Relaxation rate of a birth–death process with pairwise autocatalysis

A count n = 0, 1, 2, … rises by one at rate b(n) = 16 + 0.2n(n − 1) (inflow + pairwise autocatalysis) and falls by one at rate d(n) = n(n + 1) (recombination with an excess partner). Bound the generator's gap Δ, with no cut-off on n.

Bounds are rounded outwards (lower ones down, upper ones up), and the constant B in Hardy's inequality is rounded up. Percentages come from the printed bounds.

For any observable f, the differences f(n+1) − f(n) decay under a tridiagonal matrix whose row n is −d(n), a(n) = b(n) + d(n+1), −b(n+1). Constants drop out, so its lowest level is Δ. A positive trial vector with successive ratios v(n) gives Chen's Barta-type bound Δ ≥ inf κ(n), κ = a(n) − d(n)/v(n−1) − b(n+1)v(n).
With v = 1, κ = 1.6n + 2, and runs 2, 3.6, 5.2, 6.8, 8.4, 10, …. Its least value is at n = 0, so Δ ≥ 2.

From π(n+1)/π(n) = b(n)/d(n+1), the equilibrium π runs 0.0090, 0.072, 0.191, 0.261, 0.225, 0.138, 0.066, 0.026, 0.0087, 0.0026, …, with median 3. Hardy's inequality gives Δ ≥ 1/(4B), where B is the largest product of a tail's probability and the resistance Σ1/(πb) between it and the median. From the unrounded π, the largest on each side are 0.0807 × 1.19 for n ≤ 1 and 0.242 × 0.464 for n ≥ 5. So Δ ≥ 1/(4 × 0.113) ≥ 2.21.

To force κ ≥ x, take p(n) = b(n+1)v(n) from the pivots p(n) = a(n) − x − b(n)d(n)/p(n−1):
n | b | d | a | p at x = 6.9, rounded down | at 7, up
0 | 16 | 0 | 18 | 11.1 | 11
1 | 16 | 2 | 22 | 12.21 | 12.1
2 | 16.4 | 6 | 28.4 | 13.44 | 13.27
3 | 17.2 | 12 | 37.2 | 14.94 | 14.65
4 | 18.4 | 20 | 48.4 | 16.86 | 16.29
5 | 20 | 30 | 62 | 19.51 | 18.17
6 | 22 | 42 | 78 | 23.73 | 20.15
7 | 24.4 | 56 | 96.4 | 31.91 | 21.59
8 | 27.2 | 72 | 117.2 | – | 19.5
9 | 30.4 | 90 | 140.4 | – | −6.907
As p(7) ≥ b(8), continue with v = 1. Then κ(8 + j) − 6.9 ≥ 1.6j + 7.9 ≥ 0, so Δ ≥ 6.9. The pivot −6.907 shows that a finite block has a level at or below 7, so Δ ≤ 7.

The same two tests, with x optimized:
pivots kept | tail v | Δ ≥ | Δ ≤ | width over the best upper bound | seconds
2 | 1 | 3.40 | 14.1 | 153% | 0.02
4 | 1 | 5.61 | 9.56 | 57% | 0.03
6 | 1 | 6.70 | 7.65 | 14% | 0.02
8 | 1 | 6.952 | 7.09 | 2.0% | 0.02
10 | 1 | 6.9805 | 6.994 | 0.19% | 0.02
12 | 1 | 6.98267 | 6.98358 | 0.013% | 0.02
14 | 1 | 6.98279 | 6.98286 | 0.0010% | 0.03

So 6.98279 ≤ Δ ≤ 6.98286, a width of 0.0010% of the upper bound. Hardy reaches 32% of that bound, and v = 1 reaches 29%. The test function n has ⟨b⟩/Var n ≈ 18.25/2.450, about 1.07 times that bound (uncertified).